Solvable potentials from below for a cosh-type well in four-dimensional hyperbolic space

(a) A particle in four-dimensional hyperbolic space of curvature −1 has H = −∇² + V with V = cosh²r − 8 sech⁴r (ħ²/2m = 1), where r is the distance from a fixed point. E₀ < E₁ < … are its levels among radial states. Bound the first levels from below, each by its own solvable potential, and enclose the spacing E₁ − E₀.
(b) As in (a), with V = cosh²r − 12 sech⁴r.

Bounds are rounded outwards (lower ones down, upper ones up). Percentages and bounds on E₁ − E₀ come from the rounded numbers as printed.

(a) Here ∇²ψ = ψ″ + 3ψ′ coth r, with weight sinh³r. Put y = sech²r ∈ (0, 1], so that y′ = −2y tanh r, tanh²r = 1 − y and V = 1/y − 8y².

By the min–max principle, V ≥ V₀ + C everywhere puts each level at least C above the matching level of V₀. The best V₀ can differ for each n.

Level n = 0. The Pöschl–Teller potential V₀ = −221y/16 has levels eₙ = 9/4 − (7/4 − 2n)² for n < 7/8, and a continuum from 9/4. Since
  y(V − V₀ − 20/3) = 1 − 20y/3 + 221y²/16 − 8y³ = (y − 1/3)²(173/21 − 8y) + (27/112)(y − 16/27)² ≥ 0
min–max gives E₀ ≥ −13/16 + 20/3 = 281/48.

Level n = 1. The Pöschl–Teller potential V₀ = −30y has levels eₙ = 9/4 − (7/2 − 2n)² for n < 7/4, and a continuum from 9/4. Since
  y(V − V₀ − 21/2) = 1 − 21y/2 + 30y² − 8y³ = 8(y − 1/4)²(1 − y) + 18(y − 1/6)² ≥ 0
min–max gives E₁ ≥ 21/2.

Level n = 2. The Pöschl–Teller potential V₀ = −56y has levels eₙ = 9/4 − (11/2 − 2n)² for n < 11/4, and a continuum from 9/4. Since
  y(V − V₀ − 59/4) = 1 − 59y/4 + 56y² − 8y³ = (y − 1/8)²(135/4 − 8y) + (81/4)(y − 11/72)² ≥ 0
min–max gives E₂ ≥ 59/4.

Upper bounds. The eigenvalues of H on any two-dimensional subspace, its Ritz values, lie above E₀ and E₁ in turn. Take φ = (sech r)^(7/2) and the orthogonal χ = (y − 1/2)φ. Matrix elements are taken as (g, Hh) = ∫(g′h′ + Vgh). Averaging over the normalized φ², ⟨yⁿ⁺¹⟩/⟨yⁿ⟩ = (n + 2)/(n + 4), so ⟨1/y⟩ = 3, ⟨y⟩ = 1/2, ⟨y²⟩ = 3/10, ⟨y³⟩ = 1/5 and ⟨y⁴⟩ = 1/7. Then
  (φ, Hφ) = ⟨1/y + 49/4 − 49y/4 − 8y²⟩ = 3 + 49/4 − 49/8 − 12/5 = 269/40
  (φ, Hχ) = ⟨−1/(2y) − 41/8 + 203y/8 − 61y²/4 − 8y³⟩ = −3/2 − 41/8 + 203/16 − 183/40 − 8/5 = −9/80
  (χ, Hχ) = ⟨1/(4y) + 33/16 − 341y/16 + 95y²/2 − 89y³/4 − 8y⁴⟩ = 3/4 + 33/16 − 341/32 + 57/4 − 89/20 − 8/7 = 911/1120
  ‖χ‖² = ⟨1/4 − y + y²⟩ = 1/4 − 1/2 + 3/10 = 1/20
The Ritz values solve (E − 269/40)(E − 911/56) = 81/320, so E₀ ≤ 3219/280 − √((167/35)² + 81/320) < 6.70 and E₁ ≤ 3219/280 + √((167/35)² + 81/320) < 16.30.

So 5.85 ≤ E₀ ≤ 6.70 and 10.50 ≤ E₁ ≤ 16.30, which gives 3.80 ≤ E₁ − E₀ ≤ 10.45. Numerically (not certified) the levels are 6.430, 14.465 and 24.043, so the lower bounds 5.85, 10.50 and 14.75 miss by 7.2%, 49% and 116% of the first spacing.

(b) Put y = sech²r ∈ (0, 1], so that y′ = −2y tanh r, tanh²r = 1 − y and V = 1/y − 12y².

Level n = 0. The Pöschl–Teller potential V₀ = −1209y/64 has levels eₙ = 9/4 − (19/8 − 2n)² for n < 19/16, and a continuum from 9/4. Since
  y(V − V₀ − 505/64) = 1 − 505y/64 + 1209y²/64 − 12y³ = (1 − y)[12(y − 147/512)² + 709/65536] ≥ 0
min–max gives E₀ ≥ −217/64 + 505/64 = 9/2.

Level n = 1. The Pöschl–Teller potential V₀ = −30y has levels eₙ = 9/4 − (7/2 − 2n)² for n < 7/4, and a continuum from 9/4. Since
  y(V − V₀ − 262/25) = 1 − 262y/25 + 30y² − 12y³ = (y − 1/5)²(25 − 12y) + y²/5 ≥ 0
min–max gives E₁ ≥ 262/25.

Level n = 2. The Pöschl–Teller potential V₀ = −56y has levels eₙ = 9/4 − (11/2 − 2n)² for n < 11/4, and a continuum from 9/4. Since
  y(V − V₀ − 235/16) = 1 − 235y/16 + 56y² − 12y³ = (y − 1/8)²(28 − 12y) + 25(y − 3/20)² ≥ 0
min–max gives E₂ ≥ 235/16.

Upper bounds. Take φ = sech⁴r and the orthogonal χ = (y − 5/9)φ. Averaging over the normalized φ², ⟨yⁿ⁺¹⟩/⟨yⁿ⟩ = (2n + 5)/(2n + 9), so ⟨1/y⟩ = 7/3, ⟨y⟩ = 5/9, ⟨y²⟩ = 35/99, ⟨y³⟩ = 35/143 and ⟨y⁴⟩ = 7/39. Then
  (φ, Hφ) = ⟨1/y + 16 − 16y − 12y²⟩ = 7/3 + 16 − 80/9 − 140/33 = 515/99
  (φ, Hχ) = ⟨−5/(9y) − 71/9 + 296y/9 − 52y²/3 − 12y³⟩ = −35/27 − 71/9 + 1480/81 − 1820/297 − 420/143 = 248/11583
  (χ, Hχ) = ⟨25/(81y) + 310/81 − 2479y/81 + 1592y²/27 − 68y³/3 − 12y⁴⟩ = 175/243 + 310/81 − 12395/729 + 55720/2673 − 2380/429 − 28/13 = 71768/104247
  ‖χ‖² = ⟨25/81 − 10y/9 + y²⟩ = 25/81 − 50/81 + 35/99 = 40/891
The Ritz values solve (E − 515/99)(E − 8971/585) = 7688/752895, so E₀ ≤ 7342/715 − √((32603/6435)² + 7688/752895) < 5.21 and E₁ ≤ 7342/715 + √((32603/6435)² + 7688/752895) < 15.34.

So 4.50 ≤ E₀ ≤ 5.21 and 10.48 ≤ E₁ ≤ 15.34, which gives 5.27 ≤ E₁ − E₀ ≤ 10.84. Numerically (not certified) the levels are 5.134, 13.580 and 23.219, so the lower bounds 4.50, 10.48 and 14.68 miss by 7.5%, 37% and 101% of the first spacing.